The transverse-field Ising model on a 12-site fragment of the kagome lattice, at Γ = 1

With Pauli matrices on 12 sites, H = C − Γ Σ Xᵢ and C = Σ J ZᵢZⱼ over 16 bonds:
J = 1 on 1–2, 1–3, 2–3, 3–4, 3–5, 4–5, 4–6, 5–7, 6–8, 7–9, 8–9, 8–10, 9–10, 10–11, 10–12, 11–12
Bound the lowest energy E₀.

Bounds are rounded outwards (lower ones down, upper ones up), and the values g(b) are rounded down before they are summed. Errors come from the printed bounds.

C is least, −8, in 90 configurations, such as {3,6,7,10} down, which frustrates 1–2, 4–5, 8–9, 11–12. So −8 − 12×1 = −20 ≤ E₀ ≤ −12, the energy with every X = 1. Give each site half of its bonds' energy, of size at most ½Σ|J|. Xᵢ anticommutes with that, so E₀ ≥ −6×√(1² + 1²) − 4×√(1² + 1.5²) − 2×√(1² + 2²) ≥ −20.169. That ignores frustration. Sharing out only 0.4C, and bounding the rest by C's minimum, E₀ ≥ −0.6×8 − 6×√(1² + 0.4²) − 4×√(1² + 0.6²) − 2×√(1² + 0.8²) ≥ −18.489.

No off-diagonal element is positive, so E₀ ≥ min Hψ/ψ over configurations, for any ψ > 0 (Barta). Take ψ = r^(C/2) with r = 0.7. If flipping site i raises C by 2bᵢ, then Hψ/ψ = Σ g(bᵢ) with g(b) = −b/2 − 0.7ᵇ, which is at least −2.241 at b = 4, −1.843 at 3, −1.49 at 2, −1.2 at 1, −1 at 0, −0.929 at −1, −1.041 at −2, −1.416 at −3, −2.165 at −4. The worst configuration at each value of C:
C | configurations | down spins of the worst | Hψ/ψ
−8 | 90 | {3,6,7,10} | 2g(4) + 2g(2) + 4g(1) + 4g(0) ≥ −16.262
−6 | 288 | {1,5,6,10} | g(4) + g(3) + 2g(2) + 2g(1) + 5g(0) + g(−1) ≥ −15.393
−4 | 636 | {1,4,7,8} | 2g(3) + 3g(2) + 2g(1) + 2g(0) + 3g(−2) ≥ −15.679
−2 | 768 | {1,2,4,5,8} | g(4) + g(3) + g(2) + 2g(1) + 3g(0) + g(−1) + 3g(−2) ≥ −15.026
0 | 718 | {3,6,7} | g(4) + 2g(2) + 2g(1) + 2g(0) + 2g(−1) + 2g(−2) + g(−4) ≥ −15.726
2 | 704 | {1,5,6} | g(3) + 2g(2) + g(1) + 3g(0) + g(−1) + 2g(−2) + g(−3) + g(−4) ≥ −15.615
4 | 424 | {1,2,4,5} | g(4) + 2g(1) + 4g(0) + 2g(−2) + 2g(−3) + g(−4) ≥ −15.72
6 | 256 | {1,4} | g(3) + g(2) + 3g(0) + g(−1) + 3g(−2) + 2g(−3) + g(−4) ≥ −15.382
8 | 150 | {3} | g(4) + 2g(0) + 2g(−1) + 4g(−2) + 2g(−3) + g(−4) ≥ −15.26
10 | 32 | {4} | g(3) + g(0) + g(−1) + 6g(−2) + 2g(−3) + g(−4) ≥ −15.015
12 | 28 | {6} | g(2) + 2g(−1) + 5g(−2) + 2g(−3) + 2g(−4) ≥ −15.715
16 | 2 | {} | 6g(−2) + 4g(−3) + 2g(−4) ≥ −16.24
So Barta's bound is E₀ ≥ −16.262.

The eigenvector certifies −15.00185 ≤ E₀ ≤ −15.00184. It has mean X ≈ 0.81, and weight ≈ 0.35 on the 90 minima of C. Optimized Barta and Rayleigh bounds, with sizes counted after symmetry, and errors from that upper end relative to the 3.00184 that it gains below −12:
  log ψ ∝ C (1 parameter): −16.259 (42%) and −14.867 (4.5%)
  a weight per bond (5 parameters): −15.783 (26%) and −14.910 (3.1%)
  + ZᵢZⱼ at distance 2 (9 parameters): −15.252 (8.3%) and −14.991 (0.36%)
  + all ZᵢZⱼ (17 parameters): −15.171 (5.6%) and −14.9981 (0.12%)
  + any function of each bᵢ (20 parameters): −15.099 (3.2%) and −14.9996 (0.075%)
Minimizing ⟨H⟩ subject only to ⟨O†O⟩ ≥ 0 needs no enumeration. It gives −15.406 (13%; 55 moments) with O spanned by 1 and single Paulis, −15.403 (13%; 113 moments) with bond ZZ too and −15.024 (0.74%; 629 moments, 0.3 s) with all bond strings.

The two simple lower bounds at other fields, each retuned, with wC shared out among the sites and the rest bounded by C's minimum:
Γ | w | anticommutation ≥ | r | Barta ≥ | E₀ ≤
0.25 | 0.1 | −10.63 | 0.48 | −9.63 | −9.19
3 | 1 | −39.61 | 0.8607 | −38.07 | −37.18
10 | 1 | −121.15 | 0.9525 | −120.72 | −120.38